The dipole moment μ_z of diazirine from energy bounds alone

Diazirine, CH₂N₂, has the SMILES C1N=N1, whose order numbers its heavy atoms. The conformer taken has these (x, y, z) in Å and their images under x → −x and y → −y: C1 (0, 0, 0.32), N2 (0, −0.61, −1.03), H on C1 (−0.93, 0, 0.87). Ĥ is the Coulomb Hamiltonian of 10 electrons (12 more are frozen) in 9 orbitals: 1b₁² 5a₁² 6a₁² 2b₁² 3b₂² of Hartree–Fock (RHF) in cc-pVDZ, and the span of their 4 most occupied MP2 natural virtuals. Its rounded integrals define a finite-basis problem, not the continuum one. Energies are in mEh, with totals counted from E(RHF) = −147.847 Eh. The Fock levels are 1b₁ −683 (42% on C1), 5a₁ −661, 6a₁ −579, 2b₁ −488, 3b₂ −405 (42% on C1), 1a₂ 226, 4b₂ 381 (42% on C1), 7a₁ 678 (63% on C1) and 5b₂ 908. Percentages are uncertified weights of orbitals on atoms and, below, of vectors in excitations i → a of the RHF determinant (only the largest are listed).

ψ is the lowest of 1374 ¹A₁ states (in C₂v), and A is the dipole moment μ_z, Σqz over all charges q, about the centre of nuclear charge (in D). Operators are projected on these states. Enclose ⟨A⟩ in ψ from the concavity of the lowest energy of Ĥ + λA, using a sharp floor under the second level and these trial states, found anew at each λ in fixed orbitals: configuration interaction truncated by excitation rank. Bounds are rounded outwards. Widths are taken from the printed bounds; other table entries, intermediate steps and diagnostics use unrounded values.

As exceptions, the worked example's bounds on ⟨A⟩, its δ, each λ* and ratios quoted in the text come from the printed numbers. The Ritz bound U is rounded up, and Temple's L down.

Shell by shell, RHF gives 3.849 (frozen electrons) − 2×2.297 (1b₁) − 2×0.301 (5a₁) + 2×1.740 (6a₁) − 2×0.548 (2b₁) + 2×0.415 (3b₂) ≈ 1.87. A's spectrum lies between A₋ = −13.9 and A₊ = 31.3. With ψ as a trial state, the lowest ¹A₁ level of Ĥ + λ(A − 1.9) obeys E₀(λ) ≤ E₀(0) + λ(⟨A⟩ − 1.9). So ⟨A⟩ is enclosed by a Ritz bound U ≥ E₀(0) and Temple's L = E − σ²/(β − E) ≤ E₀(±λ), where E and σ are a trial state's mean energy and spread. β is the second level (at λ = 0, 84% 3b₂ → 4b₂) rounded down, and is proved by an untimed Cholesky factorization after lifting the lowest state. λ is in mEh per D.

CISDT (276 functions) has U = −112.2. At λ = 50, L = −184.60 − 116.57²/(296 + 184.60) ≈ −212.9, so ⟨A⟩ ≥ 1.9 + (−212.9 + 112.2)/50 ≈ −0.2. At λ = −50, L = −173.88 − 124.90²/(333 + 173.88) ≈ −204.7, so ⟨A⟩ ≤ 1.9 + (−112.2 + 204.7)/50 ≈ 3.8.
λ | E | σ | β | L | ⟨A⟩
−200 | −1581.4 | 271 | −1030 | −1714.9 | ≤ 10.0
−100 | −347.5 | 126 | −63 | −403.5 | ≤ 4.9
−50 | −173.9 | 125 | 333 | −204.7 | ≤ 3.8
−20 | −121.6 | 133 | 406 | −155.1 | ≤ 4.1
−10 | −114.3 | 134 | 410 | −148.6 | ≤ 5.6
0 | −112.2 | 134 | 406 | −146.9 | –
10 | −115.6 | 132 | 396 | −149.9 | ≥ −1.9
20 | −124.5 | 129 | 380 | −157.8 | ≥ −0.4
50 | −184.6 | 117 | 296 | −212.9 | ≥ −0.2
100 | −391.4 | 130 | 112 | −425.1 | ≥ −1.3
200 | −1095.4 | 238 | −613 | −1212.8 | ≥ −3.7

Summed over excited states, the uncertified curvature −E₀″(0) is χ = 2×2.91²/525 (84% 3b₂ → 4b₂) + 2×2.77²/1020 (55% 5a₁ → 7a₁) + 2×0.844²/1095 (31% 5a₁² → 1a₂²) + … ≈ 0.0528. If the uncertainty δ = U − L(0) = 34.7 and χ stayed constant, ±λ would give a width of 2δ/λ + χλ, which is least, 3.8, at λ* = √(69.4/0.0528) ≈ 36. Of the actual 4.0, rounding aside, about 68% comes from curvature, 26% from the errors of L and the rest from the error of U.

For each trial space, trying round λ in a range set by λ*, the excitation gap and A's spread, and with the width in units of 0.0256, the distance from RHF's 1.8680 to the uncertified true 1.8424:
trial | dimension | ms each | δ | λ* | best λ tried | lower | upper | width
RHF | 1 | <0.1 | 510 | 140 | ±50 | A₋ | 19 | 1300
CISD | 70 | 0.6 | 38 | 38 | 20, −50 | −1.1 | 4.4 | 210
CISDT | 276 | 4 | 35 | 36 | ±50 | −0.2 | 3.8 | 160
CISDTQ | 724 | 45 | 0.98 | 6.1 | ±5 | 1.49 | 2.16 | 26
CISDTQ5 | 1118 | 180 | 0.66 | 5.0 | ±5 | 1.57 | 2.11 | 21
CISDTQ56 | 1331 | 340 | 0.0038 | 0.38 | ±0.5 | 1.821 | 1.864 | 1.7

From CISDT to CISDTQ56, δ shrinks 9200-fold and the width 93-fold. The RHF value, 1.86802, is first excluded by CISDTQ56, and that proves that correlation in this space lowers ⟨A⟩ by 0.004 to 0.048 D. ⟨A⟩ is positive, as CISDTQ is the first to prove. Of the uncertified shift, −0.026, changes of occupation (chiefly 5a₁ −0.021, 2b₁ −0.051, 3b₂ −0.041, 1a₂ +0.075 and 4b₂ +0.048) supply 0.221. The other −0.247 is off-diagonal, A_pq times the density matrix, with its largest term from 1b₁–2b₁ (2×3.78×(−0.0319) ≈ −0.24).